Partition function of an Ising spin glass on a sawtooth ring of 6 triangles

Spins σ = ±1 on sites a to l have H = −ΣJσσ′ over 18 bonds.
J = 1: ab, ac, ak, al, bc, fg, gh, gi, ij, kl
J = −1: ce, ef, eg, hi
J = 3: de, jk
J = −3: cd, ik
Bound ln Z at kT = 2.

Bounds are rounded outwards (lower ones down, upper ones up), and the gaps between them come from the printed numbers.

As a trial state, keep only the tree ab, al, bc, cd, de, ef, fg, hi, ik, jk, kl. Correlations multiply along it, with t₁ = tanh(1/2) = 0.4621 and t₃ = tanh(3/2) = 0.9051, so the other bonds' J⟨σσ⟩ are: ac via b, t₁²; ak via l, t₁²; ce via d, t₃²; eg via f, t₁²; gh via fedcbalki, t₁⁷t₃³; gi via fedcbalk, −t₁⁶t₃³; ij via k, −t₃². Gibbs–Bogoliubov adds (3t₁² − t₁⁶t₃³ + t₁⁷t₃³)/T to 12 ln 2 + 7 ln cosh(1/2) + 4 ln cosh(3/2), so ln Z ≥ 12.898. Retuning the tree's correlations gives 13.126, with ab moving most, to 0.67.

If a random tree contains each bond with probability ρ, then H is the mean of tree models with couplings J/ρ, and convexity bounds ln Z from above. With the two trees
al, bc, cd, de, ef, eg, gh, gi, ik, jk, kl
ab, ac, ak, ce, de, eg, fg, hi, ij, jk, kl
equally likely, ln Z ≤ 12 ln 2 + 6 ln cosh(1) + ln cosh(3) + 2 ln cosh(3/2) + 2 ln cosh(1/2) ≤ 15.181. Weighting all spanning trees by Π|J| makes ρ = |J| times the effective resistance: 44/125 on ce; 97/250 on ij; 8/15 on ac, ak, eg, gi; 19/30 on ab, al, bc, ef, fg, gh, hi, kl; 92/125 on ik; 191/250 on cd, de; 199/250 on jk. That gives 15.057.

Any n sites can hold Σρ ≤ n − 1, and within that limit the best ρ evens out |J|/ρ. Taking the densest part each time, and then contracting it, gives cd, ce, de, with Σ|J| = 7 for two tree bonds; then ij, ik, jk, with Σ|J| = 7 for two tree bonds; then the rest, with Σ|J| = 12 for seven tree bonds. So ln Z ≤ 12 ln 2 + 4 ln cosh(7/4) + 7 ln cosh(6/7) ≤ 14.972, whatever the signs.

Splitting Z by the relative signs of some spins merges them into one, which feels the sum of their fields. Each line bounds one branch's ln Z with its own best ρ, after any constant ΣJσσ′/T among the merged spins.
i = j: field g − h; 1/2 + 11 ln 2 + 2 ln cosh(7/4) + 8 ln cosh(3/4) ≤ 12.3640
i = −j: field g − h − 6k; −1/2 + 11 ln 2 + ln cosh(3) + 2 ln cosh(7/4) + 7 ln cosh(6/7) ≤ 13.9143
i = j = h: field 2g; 10 ln 2 + 2 ln cosh(7/4) + ln cosh(1) + 6 ln cosh(3/4) ≤ 11.08806
i = j = −h: field 0; 1 + 10 ln 2 + 2 ln cosh(7/4) + 6 ln cosh(3/4) ≤ 11.65428
i = −j = h: field 2g − 6k; −1 + 10 ln 2 + ln cosh(3) + 2 ln cosh(7/4) + ln cosh(1) + 5 ln cosh(9/10) ≤ 12.64694
i = −j = −h: field −6k; 10 ln 2 + ln cosh(3) + 2 ln cosh(7/4) + 6 ln cosh(3/4) ≤ 12.96361
i = j = h = k: field a + 2g + l; 9 ln 2 + 2 ln cosh(7/4) + ln cosh(1) + 5 ln cosh(9/10) ≤ 10.6445
i = j = h = −k: field −a + 2g − l; 9 ln 2 + 2 ln cosh(7/4) + ln cosh(1) + 5 ln cosh(9/10) ≤ 10.6445
i = j = −h = k: field a + l; 1 + 9 ln 2 + 2 ln cosh(7/4) + 6 ln cosh(3/4) ≤ 10.9612
i = j = −h = −k: field −a − l; 1 + 9 ln 2 + 2 ln cosh(7/4) + 6 ln cosh(3/4) ≤ 10.9612
i = −j = h = k: field a + 2g + l; −4 + 9 ln 2 + 2 ln cosh(7/4) + ln cosh(1) + 5 ln cosh(9/10) ≤ 6.6445
i = −j = h = −k: field −a + 2g − l; 2 + 9 ln 2 + 2 ln cosh(7/4) + ln cosh(1) + 5 ln cosh(9/10) ≤ 12.6445
i = −j = −h = k: field a + l; −3 + 9 ln 2 + 2 ln cosh(7/4) + 6 ln cosh(3/4) ≤ 6.9612
i = −j = −h = −k: field −a − l; 3 + 9 ln 2 + 2 ln cosh(7/4) + 6 ln cosh(3/4) ≤ 12.9612
The table sums Z over these branches and those of further splits, giving each its own retuned tree for the lower bound. The spins are picked greedily for the upper bound, in an untimed search. Gaps are relative to ln Z − 12 ln 2, which by enumeration is 5.079.
spins merged | ln Z ≥ | ln Z ≤ | gap | time
ij | 13.148 | 14.107 | 19% | 0.1 s
ijh | 13.201 | 13.730 | 10% | 0.2 s
ijhk | 13.194 | 13.750 | 11% | 0.3 s
ijhkl | 13.257 | 13.677 | 8.3% | 0.5 s
ijhkla | 13.273 | 13.696 | 8.3% | 1 s
ijhklae | 13.336 | 13.602 | 5.2% | 2 s
ijhklaec | 13.350 | 13.479 | 2.5% | 2 s

Of six rings of 3 bonds, ghi and ijk are frustrated. Enumeration gives the levels −22 (×2), −18 (×38), −14 (×148), −10 (×358), … and ln Z = 13.397. Bethe's choice ρ = 1 gives 13.421. At other temperatures, without branching, ln Z is bounded as follows.
T | tree ≥ | exact | reweighted ≤
8 | 8.65 | 8.71 | 8.85
4 | 9.65 | 9.80 | 10.32
1 | 22.87 | 23.01 | 26.93
1/2 | 44.69 | 44.70 | 52.71